Stark shift of 3-methylfuran at 50 kV/cm

Treat 3-methylfuran (SMILES Cc1ccoc1) as a rigid rotor with principal axes a, b and c, ignoring nuclear spin. Its calculated dipole (B3LYP/def2-SVPD) is 0.88 D along the a axis and 0.46 D along the b axis. With no angular momentum about the field, a state is a function of the field's direction n = (x, y, z) in the frame (a, b, c). In GHz, with its rounded rotational constants, a coupling of 0.5034 per D·kV/cm and L = −i n×∇ on the unit sphere,

H = 8.9 L_x² + 3.36 L_y² + 2.47 L_z² − 22.2x − 11.6y.

Bound its lowest eigenvalue E, and how well 50 kV/cm orients the dipole. All claims are about this model, not about experiment.

Bounds, including derived ones and any figure marked "at least", are rounded outwards (lower ones down, upper ones up), and the field term's minimum is rounded down. Gaps and percentages come from the printed bounds.

The field term alone gives E ≥ −25.0480. To use the kinetic energy, take Barta's bound E ≥ min Hψ/ψ with ψ = exp(k·n). The linear part of this local energy is (5.83k_x − 22.2)x + (11.37k_y − 11.6)y, when k_z = 0, and the rest is −8.9(n×k)_x² − 3.36(n×k)_y² − 2.47(n×k)_z². Cancelling the linear part, with k ≈ (3.81, 1.02, 0), proves E ≥ −58.0, worse than before. The better choice k = (1.45, 0.54, 0) has

Hψ/ψ ≈ −13.747x − 5.46y − 0.72x² + 3.868xy − 5.193y² − 9.66z².

Add 9.66(x² + y² + z² − 1), which is zero, and complete the squares:

8.94(x + 0.2163y − 0.7688)² + 4.048(y − 0.3071)² + 0.00036z² − 15.326.

Done in exact fractions, this gives E ≥ −15.33.

From above, k = (1.8, 0.65, 0) has |⟨n⟩| = coth 2|k| − 1/(2|k|) = 0.7396828, with |k| = 1.913766, and energy (0.7396828/1.913766)(2.915·1.8² + 5.685·0.65² − 22.2·1.8 − 11.6·0.65). Hence E ≤ −13.780.

For a convergent ladder, keep the spherical harmonics up to J, and within the rest replace the field term by its minimum, about −25.0480. That lowers H and leaves only shell J + 1 coupled; higher shells lie above 2.47(J + 2)(J + 3) − 25.0480. At J = 0 the coupled levels solve E = −22.2²/[3(−19.22 − E)] − 11.6²/[3(−13.68 − E)], the rest of shell 1 lies at −12.79, and the bound is the least of all these.

J | lower | Ritz (upper) | gap/|E| | time
0 | −27 | 0 | 195% | 6 ms
1 | −18.4 | −11.4 | 51% | 6 ms
2 | −14.10 | −13.61 | 3.5% | 5 ms
3 | −13.855 | −13.838 | 0.12% | 6 ms
4 | −13.84926 | −13.84897 | 0.0021% | 6 ms
5 | −13.849188 | −13.849184 | 2.9×10⁻⁵% | 10 ms
6 | −13.849187 | −13.849186 | 7.2×10⁻⁶% | 10 ms

So the exponentials miss E by 11% from below and 0.50% from above, and the ladder passes them at J = 2 and J = 3. Second-order perturbation theory, −(22.2²/5.83 + 11.6²/11.37)/3 = −32.1, is too low by at least 18. Harmonic libration about the field, with quanta 11.12 and 15.09, gives half their sum less 25.0480, or −11.94, too high by at least 1.9. Taken alone, the dipole along a gives [−12.346, −12.345] and the dipole along b gives [−3.3069, −3.3068]; their sum is too low by at least 1.8.

E is concave in the field, and its slope against the relative field is −√(22.2² + 11.6²)⟨cos⟩, for the angle between dipole and field. At 49.5 and 50.5 kV/cm it is at least −13.6647 and −14.03402, against at most −13.84918 midway. So (−13.6647 + 13.84918)/0.01 ≤ √(22.2² + 11.6²)⟨cos⟩ ≤ (−13.84918 + 14.03402)/0.01, and for 3-methylfuran ⟨cos⟩ lies in [0.7365, 0.7380]. The last Ritz state has ⟨n⟩ = (0.699, 0.254, 0), uncertified, for a dipole along (0.886, 0.463, 0). The next eigenvalue of this H, 5.83 above E without a field, lies in [1.218572, 1.218574] by the last row's matrices, which is 15.0677 to 15.0678 above it.

Gaps and ratios use the printed bounds unless stated. Intermediate decimals and uncertified values are each rounded from full precision. The comparisons with E use the table's best bounds, which are tighter than the worked exponentials'.